The third electron miniband of a CdZnSe/ZnSe superlattice with seven layers in 22.5 nm

At zero in-plane momentum, an electron's envelope u(z) has H = −(d/dz) p (d/dz) + V, with p = (38.1/m) meV nm² for a relative mass m. These model layers repeat without end:

layer | material | d (nm) | V (meV) | m
1 | ZnSe | 2 | 250 | 0.16
2 | Cd0.3Zn0.7Se | 4 | 0 | 0.14
3 | ZnSe | 2 | 250 | 0.16
4 | Cd0.3Zn0.7Se | 6 | 0 | 0.14
5 | ZnSe | 2 | 250 | 0.16
6 | Cd0.3Zn0.7Se | 4 | 0 | 0.14
7 | Cd0.15Zn0.85Se | 2.5 | 120 | 0.15

Enclose miniband 3 for all Bloch vectors, in meV.

All bounds are rounded outwards (lower ones down, upper ones up). Widths, gaps and percentages come from the printed bounds.

A free (Neumann) cut lets u jump, so it can only lower the levels. A hard (Dirichlet) one forces u = 0, and can only raise them. Neither leaves any dependence on the Bloch vector. Cutting all seven interfaces leaves boxes with levels V + p(jπ/d)², from j = 0 if free and j = 1 if hard. Here p ≈ 238.13, 272, 238.13, 272, 238.13, 272, 254 and pπ²/d² ≈ 588, 168, 588, 74.6, 588, 168, 401. Rounded outwards, the free levels start 0, 0, 0, 74 and the hard ones 75, 168, 168, 299.

Cutting through the middles of layers 1, 3 and 5 leaves three wells.

between layers | lowest free levels ≥ | lowest hard levels ≤
1 and 3 | 55.21, 206.50 | 81.96, 326.19
3 and 5 | 33.59, 129.93 | 45.04, 179.83
5 and 1 | 52.47, 169.97 | 63.56, 217.04

Sorted, these put miniband 3 in [55.21, 81.96] and miniband 4 above 129.93, which proves a gap between them.

Each level is certified by a count. A layer's solution with end values u and w gives ⟨H − E⟩ = a(u² + w²) − 2buw, where q = √(|E − V|/p), a = pq cot qd and b = pq/sin qd (hyperbolic if E < V). Adding these forms gives an exact Schur complement, a cyclic matrix in which neighbouring interfaces couple by −b (the last by +b if u is antiperiodic). So the levels below E number Σ ⌊qd/π⌋, over layers with E > V, plus that matrix's negative pivots (Wittrick–Williams).

By Floquet theory the bottom of miniband 3 is the third periodic level. At E = 67.29, with p and q unrounded in the later columns:

layer | E − V | q | qd | a | b
1 | −182.71 | 0.8759 | 1.752 | 221.524 | 74.600
2 | 67.29 | 0.4973 | 1.989 | −60.142 | 148.086
3 | −182.71 | 0.8759 | 1.752 | 221.524 | 74.600
4 | 67.29 | 0.4973 | 2.984 | −848.909 | 859.627
5 | −182.71 | 0.8759 | 1.752 | 221.524 | 74.600
6 | 67.29 | 0.4973 | 1.989 | −60.142 | 148.086
7 | −52.71 | 0.4555 | 1.139 | 142.142 | 82.560

From the interface before layer 1, the diagonal is 363.666, 161.382, 161.382, −627.385, −627.385, 161.382, 82.000 and the corner entry −82.560. These rounded entries have pivots 364, 146, 11.3, −1122, 31.5, −15.4, 27.4, of the same signs as the exact ones, so the count is 0 + 2 = 2 and the bottom is above 67.29.

The top of miniband 3 is the third antiperiodic level. At E = 68.2:

layer | E − V | q | qd | a | b
1 | −181.8 | 0.8738 | 1.748 | 221.089 | 74.760
2 | 68.2 | 0.5006 | 2.002 | −62.747 | 149.991
3 | −181.8 | 0.8738 | 1.748 | 221.089 | 74.760
4 | 68.2 | 0.5006 | 3.004 | −981.136 | 990.549
5 | −181.8 | 0.8738 | 1.748 | 221.089 | 74.760
6 | 68.2 | 0.5006 | 2.002 | −62.747 | 149.991
7 | −51.8 | 0.4516 | 1.129 | 141.494 | 82.845

From the interface before layer 1, the diagonal is 362.583, 158.342, 158.342, −760.047, −760.047, 158.342, 78.747 and the corner entry 82.845. These rounded entries have pivots 363, 143, 0.94, −6716, −614, 167, −1.0, of the same signs as the exact ones, so the count is 0 + 3 = 3 and the top is below 68.2.

Bisecting on the same count gives the levels for each choice of cut:

cut at | bottom ≥ | top ≤ | excess over the last row's width | time
every interface | 0 | 168 | 1.9×10⁴% | –
every barrier | 55.21 | 81.96 | 2879% | 0.5 s
middle of layer 1 only | 61.5 | 74.1 | 1303% | 0.1 s on average
middle of layer 2 only | 67.2 | 146.2 | 8697% | –
middle of layer 3 only | 61.4 | 74.0 | 1303% | –
middle of layer 4 only | 59.2 | 146.9 | 9666% | –
middle of layer 5 only | 67.26 | 68.27 | 12% | –
middle of layer 6 only | 66.0 | 147.5 | 8976% | –
middle of layer 7 only | 66.98 | 69.67 | 200% | –
no cut | 67.293 | 68.191 | – | 71 ms

The free cut in layer 3 loses about 5.9 at the bottom. Adding γu² just after it and subtracting γu² just before it changes nothing in the uncut crystal, but makes the bound 65.456 at γ = −110, 67.279 at γ = −210 and 59.081 at γ = −430 meV nm. These γ are chosen from the uncut crystal's edge state, as about half, once and twice its p(du/dz)/u ≈ −214 there.

With no cut, the bottom is also at most 67.294 and the top at least 68.190, so the width lies in [0.896, 0.898]. Miniband 2 ends in [58.387, 58.388], so the gap below lies in [8.905, 8.907]. Miniband 4 starts in [147.671, 147.672], so the gap above lies in [79.480, 79.482].